Anisotropic Rabi model: second level of a sector

A doublet (σz = ±1, σ₊ = σ₋† = |↑⟩⟨↓|) couples to an untruncated oscillator a. In units of a's quantum,
H = a†a + 0.25σz + 0.6(aσ₊ + a†σ₋) + 1.5(a†σ₊ + aσ₋).
Enclose the second-lowest eigenvalue E among the states that H connects to |0,↑⟩ (no quanta).

Bounds, which may include a small safety margin, are rounded outwards (lower ones down, upper ones up). Gaps come from the printed numbers.

aσ₋ annihilates |0,↑⟩, and a†σ₋ and a†σ₊ alternately generate |0,↑⟩, |1,↓⟩, |2,↑⟩, |3,↓⟩, |4,↑⟩, …. In this chain d(n) = ⟨n|H|n⟩ and β(n) = ⟨n−1|H|n⟩², counting sites from 0.
|2j,↑⟩: d(2j) = 2j + 0.25, β(2j) = 2.25(2j).
|2j+1,↓⟩: d(2j+1) = (2j+1) − 0.25 = 2j + 0.75, β(2j+1) = 0.36(2j+1).
Thus d = 0.25, 0.75, 2.25, 2.75, 4.25, 4.75, 6.25, 6.75, … and β = 0, 0.36, 4.5, 1.08, 9, 1.8, 13.5, 2.52, ….

For any weight q > 0, a link can lower the energy by at most qψ(n)² + (β/q)ψ(n−1)², by a completed square. So H ≥ diag R, with R(n) = d(n) − q(n) − β(n+1)/q(n+1) and q(0) = 0. For the tail, q(2j) = 0.75(2j) and q(2j+1) = 0.32(2j+1) give
R(2j) = 2j + 0.25 − 0.75(2j) − 1.125 = 0.5j − 0.875,
R(2j+1) = 2j + 0.75 − 0.32(2j+1) − 3 = 1.36j − 2.57.
Beyond site 9, R(n) ≥ R(10) = 1.625 ≥ x = 0.015, so there the pivots of H − x, eliminated inwards by p(n) = d(n) − x − β(n+1)/p(n+1), are at least q(n). From q(10) = 7.5, rounding down:
p(9): 8.735 − 22.5/7.5 → 5.735
p(8): 8.235 − 3.24/5.735 → 7.67
p(7): 6.735 − 18/7.67 → 4.388
p(6): 6.235 − 2.52/4.388 → 5.66
p(5): 4.735 − 13.5/5.66 → 2.349
p(4): 4.235 − 1.8/2.349 → 3.468
p(3): 2.735 − 9/3.468 → 0.139
p(2): 2.235 − 1.08/0.139 → −5.535
p(1): 0.735 + 4.5/5.535 → 1.548
p(0): 0.235 − 0.36/1.548 → 0.002
With one negative pivot, Sylvester's law of inertia allows at most one level below x, so E ≥ 0.015.

Cutting the chain after site 9 can only raise each level (Ritz). At x = 0.017, rounding up:
p(9): 8.733 → 8.733
p(8): 8.233 − 3.24/8.733 → 7.862
p(7): 6.733 − 18/7.862 → 4.444
p(6): 6.233 − 2.52/4.444 → 5.666
p(5): 4.733 − 13.5/5.666 → 2.351
p(4): 4.233 − 1.8/2.351 → 3.468
p(3): 2.733 − 9/3.468 → 0.138
p(2): 2.233 − 1.08/0.138 → −5.593
p(1): 0.733 + 4.5/5.593 → 1.538
p(0): 0.233 − 0.36/1.538 → −0.001
Two are negative, so E < 0.017.

Likewise, with more digits and enough sites to converge, for levels 1 to 3:
level | uncoupled | lower | upper
1 | 0.25 | −1.1085 | −1.1084
2 | 0.75 | 0.0162 | 0.0163
3 | 2.25 | 0.4998 | 0.4999
Levels 2 and 3 stay at least 0.483 apart.

Levels 1 to 3 have the mean spacing D ≈ 0.804. Each row is a separate certificate, whose pivots keep more digits than the worked ones.
last site kept | lower (pivots) | upper (chain cut there) | gap/D | time
1 | −1.21 (tail) | 1.16 | 2.9 | 4 ms
3 | −0.21 | 0.38 | 0.73 | 3 ms
5 | −0.06 | 0.11 | 0.21 | 3 ms
7 | 0.0126 | 0.0226 | 0.012 | 4 ms
10 | 0.016252 | 0.016282 | 3.7e-5 | 4 ms
13 | 0.016270359 | 0.016270389 | 3.7e-8 | 4 ms
(tail): set by the least R further out.

The uncertified eigenvector's largest weights are 33% on |3,↓⟩, 26% on |0,↑⟩ and 24% on |4,↑⟩, with ⟨a†a⟩ ≈ 2.65 and ⟨σz⟩ ≈ 0.098.